He⁺ in a spherical cavity with a screening cloud: local-energy bounds

In atomic units, H = −½∇² − 2/r + 2 − (8/27)r² acts in the 3D continuum region r < 1.5, with ψ = 0 at r = 1.5. The terms after the first two are the potential of a uniform cloud of charge −2 that fills the ball. Bound E, the second level with ℓ = 2, from both sides. Levels are counted within that sector.

Bounds, including intermediate ones, are rounded outwards (lower ones down, upper ones up). Gaps and shortfalls come from the printed numbers.

The terms 2 − (8/27)r² are at least 4/3. Removing the wall at r = 1.5 lowers every level, to the Coulomb level n = 2 + 2 = 4, so E ≥ −2²/(2·4²) + 4/3 ≥ 1.208. A share 0.11 of the kinetic energy holds −2/r above its level n = 3, −(2/9)/0.11. The other 0.89 sees the empty cavity, whose second level exceeds 18.38, so E ≥ 0.89·18.38 − (2/9)/0.11 + 4/3 ≥ 15.67. The tangent 2/r ≤ (19/32)/r² + 32/19 turns the empty cavity's Bessel order 5/2 into 9/4. That function's second positive zero exceeds 8.757, so E ≥ 8.757²/4.5 − 32/19 + 4/3 ≥ 16.69.

Put r = 1.5x and write the radial function as r² f(x). On 0 < x < 1,
  Hf = [−2x f″ − 12f′ − (12 − 18x + 6x³)f]/(9x).
The boundary condition is f(1) = 0. Any such f with one simple node and a bounded local energy e = Hf/f is the second eigenfunction of H − e, with eigenvalue 0, so E lies between the extremes of e. The node is put at x = 5/8. For e to stay finite, f needs f′(0) = −f(0) (the cusp), f″(1) = −6f′(1) and f″(5/8) = −(48/5)f′(5/8).

Degree 5 allows:
  f = (1 − x)(5 − 8x)(1625 + 2600x − 7423x² + 3504x³) = 8125 − 8125x − 57915x² + 134819x³ − 104936x⁴ + 28032x⁵,
  f′ = −8125 − 115830x + 404457x² − 419744x³ + 140160x⁴,
  f″ = −115830 + 808914x − 1259232x² + 560640x³,
  9x·Hf = 1865370x − 5922582x² + 4846344x³ + 931524x⁴ − 1877742x⁵ − 304338x⁶ + 629616x⁷ − 168192x⁸,
  e = (124358 − 71508x − 61804x² + 15824x³ + 14846x⁴ − 7008x⁵)/(4875 + 7800x − 22269x² + 10512x³).
Expand both polynomials in x^j(1 − x)^(5 − j):
j | numerator | denominator | ratio
0 | 124358 | 4875 | 25.51
1 | 550282 | 32175 | 17.10
2 | 895744 | 57681 | 15.53
3 | 644944 | 39255 | 16.43
4 | 196840 | 9792 | 20.10
5 | 14708 | 918 | 16.02
The denominators are positive, so f has no other zero and e is a weighted mean of the ratios. Rows 2 and 0, rounded outwards, prove 15.52 ≤ E ≤ 25.51.

Degree 7 does better:
  f = (1 − x)(5 − 8x)(125 + 200x − 178x² − 803x³ + 1003x⁴ − 320x⁵) = 625 − 625x − 2490x² − 101x³ + 14030x⁴ − 21063x⁵ + 12184x⁶ − 2560x⁷,
  f′ = −625 − 4980x − 303x² + 56120x³ − 105315x⁴ + 73104x⁵ − 17920x⁶,
  f″ = −4980 − 606x + 168360x² − 421260x³ + 365520x⁴ − 107520x⁵,
  9x·Hf = 88470x + 23478x² − 1057518x³ + 1939872x⁴ − 1088052x⁵ − 94656x⁶ + 165852x⁷ + 80298x⁸ − 73104x⁹ + 15360x¹⁰,
  e = (5898 + 16900x − 35998x² + 8690x³ + 7654x⁴ − 314x⁵ − 2006x⁶ + 640x⁷)/(375 + 600x − 534x² − 2409x³ + 3009x⁴ − 960x⁵).
Expand both polynomials in x^j(1 − x)^(7 − j):
j | numerator | denominator | ratio
0 | 5898 | 375 | 15.73
1 | 58186 | 3225 | 18.04
2 | 189260 | 10941 | 17.30
3 | 288630 | 17046 | 16.93
4 | 226864 | 13158 | 17.24
5 | 92166 | 5148 | 17.90
6 | 17784 | 1026 | 17.33
7 | 1464 | 81 | 18.07
Rows 0 and 7, rounded outwards, prove 15.72 ≤ E ≤ 18.08.

The next level in the sector is Δ ≈ 15.0 higher. Polynomials that share a numerical solution's node, near x = 0.6228, are fitted to flatten e about its energy. Checked exactly, they give:
degree | lower | upper | gap/Δ | seconds
7 | 17.11 | 17.69 | 0.039 | 0.01
9 | 17.379 | 17.399 | 0.0013 | 0.02
11 | 17.38878 | 17.38924 | 3.1e-5 | 0.03
13 | 17.3890103 | 17.3890191 | 5.9e-7 | 0.03

At E ≈ 17.389 the eigenfunction's series begins 1 − x − 4.52x² + 4.01x³ + 7.94x⁴ − 6.45x⁵, and f/625 begins 1 − x − 3.98x² − 0.162x³ + 22.4x⁴ − 33.7x⁵. The printed f of degree 7 has ⟨r⟩ ≈ 0.8521, against 0.8532 for the eigenfunction (both uncertified). Its bounds are 0.16 Δ apart, while its mean energy is only 2.6e-5 Δ below E (from unrounded values). With the node held at 5/8, the fit of degree 13 gives only 17.24 ≤ E ≤ 17.61, a gap of 0.025 Δ. The comparison bounds fall short of the best upper bound by 1.1 Δ (free atom), 0.11 Δ (shared kinetic energy) and 0.047 Δ (inverse-square tangent).

Local-energy bounds on the lowest level at four values of ℓ:
ℓ | lower | upper
0 | 0.181 | 0.182
1 | 3.697 | 3.698
2 | 6.889 | 6.890
3 | 10.496 | 10.497
So E lies above the lowest levels of ℓ = 0, 1, 2 and 3.